The hyperfine ground state of a quantum dot with 168 nuclei

A spin 1/2, S₁, has H = Σ A S₁·I (model values, MHz) with 6 × ¹¹⁵In (I = 9/2, A = 24), 12 × ⁷⁵As (I = 3/2, A = 12), 50 × ¹¹⁵In (I = 9/2, A = 8) and 100 × ²⁷Al (I = 5/2, A = 2). Bound the lowest energy E₀.

Bounds are rounded outwards (lower ones down, upper ones up), term by term in the sums for δ and for the coupled state. Errors come from the printed bounds.

E₀ is at least the sum of the minima of H's parts, and for spins a ≤ b a dot product lies between −a(b+1) and ab. Nucleus by nucleus, E₀ ≥ −6×24×(1/2)×(9/2 + 1) − 12×12×(1/2)×(3/2 + 1) − 50×8×(1/2)×(9/2 + 1) − 100×2×(1/2)×(5/2 + 1) = −2026.

Call the groups' total spins S₂ to S₅. A star of bonds has no sign problem, so by Perron–Frobenius the ground state has each at its largest size, K = 6×9/2 = 27 for S₂, 12×3/2 = 18 for S₃, 50×9/2 = 225 for S₄ and 100×5/2 = 250 for S₅. Lieb–Mattis gives its total spin, S = |27 + 18 + 225 + 250 − 1/2| = 1039/2. The collinear state gives E₀ ≤ −(1/2)×(24×27 + 12×18 + 8×225 + 2×250) = −1582, and group by group E₀ ≥ −24×(1/2)×(27 + 1) − 12×(1/2)×(18 + 1) − 8×(1/2)×(225 + 1) − 2×(1/2)×(250 + 1) = −1605.

Slice the couplings into nested layers, each with one coupling to a sum of spins S(…):
  12 S₁·S₂ ≥ −12×(1/2)×(27 + 1) = −168
  4 S₁·S(2,3) ≥ −4×(1/2)×(45 + 1) = −92
  6 S₁·S(2,3,4) ≥ −6×(1/2)×(270 + 1) = −813
  2 S₁·S(2,3,4,5) ≥ −2×(1/2)×(520 + 1) = −521
So E₀ ≥ −1594.

For spin 1/2 and A > 0 the ground state has every group up and the central spin down, mixed with single flip-flops. Its energy is −ΣAK/2 − δ, where the secular equation reads δ = Σ A²K/(2ΣAK + 2δ − A). Here 2ΣAK = 6328 and A²K = 24²×27 = 15552, 12²×18 = 2592, 8²×225 = 14400, 2²×250 = 1000. The right side falls with δ, so upper and lower bounds alternate, starting from half the largest A:
  δ ≤ 12 gives δ ≥ 15552/6328 + 2592/6340 + 14400/6344 + 1000/6350 ≥ 2.457 + 0.408 + 2.269 + 0.157 = 5.291
  δ ≥ 5.291 gives δ ≤ 15552/6314.582 + 2592/6326.582 + 14400/6330.582 + 1000/6336.582 ≤ 2.463 + 0.41 + 2.275 + 0.158 = 5.306
So E₀ ≥ −(6328/4 + 5.306) = −1587.306, and E₀ ≤ −1587.291.

From above, couple spins of sizes a and b to c (a ⊗ b → c), step by step. In a coupled state Sᵢ acts as gᵢS(X) (projection theorem), with g = 1 at first. Joining X to Y adds the energy G times the product S(X)·S(Y), where G = Σ A gᵢgⱼ over the bonds between them:
  Align S(2,3,4) to 270: g = 1/15 for spin 18, 1/10 for spin 27 and 5/6 for spin 225.
  S₁ with S(2,3,4), 1/2 ⊗ 270 → 539/2: product (72899.75 − 0.75 − 73170)/2 = −135.5, G = 24×(1/10) + 12×(1/15) + 8×(5/6) = 148/15, energy −20054/15; g scales by (0.75 − 135.5)/72899.75 = −1/541 and 542/541.
  S(1,2,3,4) with S₅, 539/2 ⊗ 250 → 1039/2: product (270399.75 − 72899.75 − 62750)/2 = 67375, G = 2×(−1/541) = −2/541, energy < −249.07.
So E₀ ≤ −20054/15 − 249.07 < −1586.0, with S = 1039/2.

Diagonalizing 5 states certifies −1587.3051 ≤ E₀ ≤ −1587.3050 MHz. Measured from the upper end, and relative to the 5.305 that it gains below the collinear state, the errors are 8269% for nuclei, 334% for groups, 126% for layers, 0.019% for δ's lower bound on E₀ and 25% for the coupled state. At total Sᶻ = 1039/2, ⟨Sᶻ⟩ ≈ −0.498 for S₁, 26.999 for S₂, 18.000 for S₃, 224.999 for S₄ and 250.000 for S₅.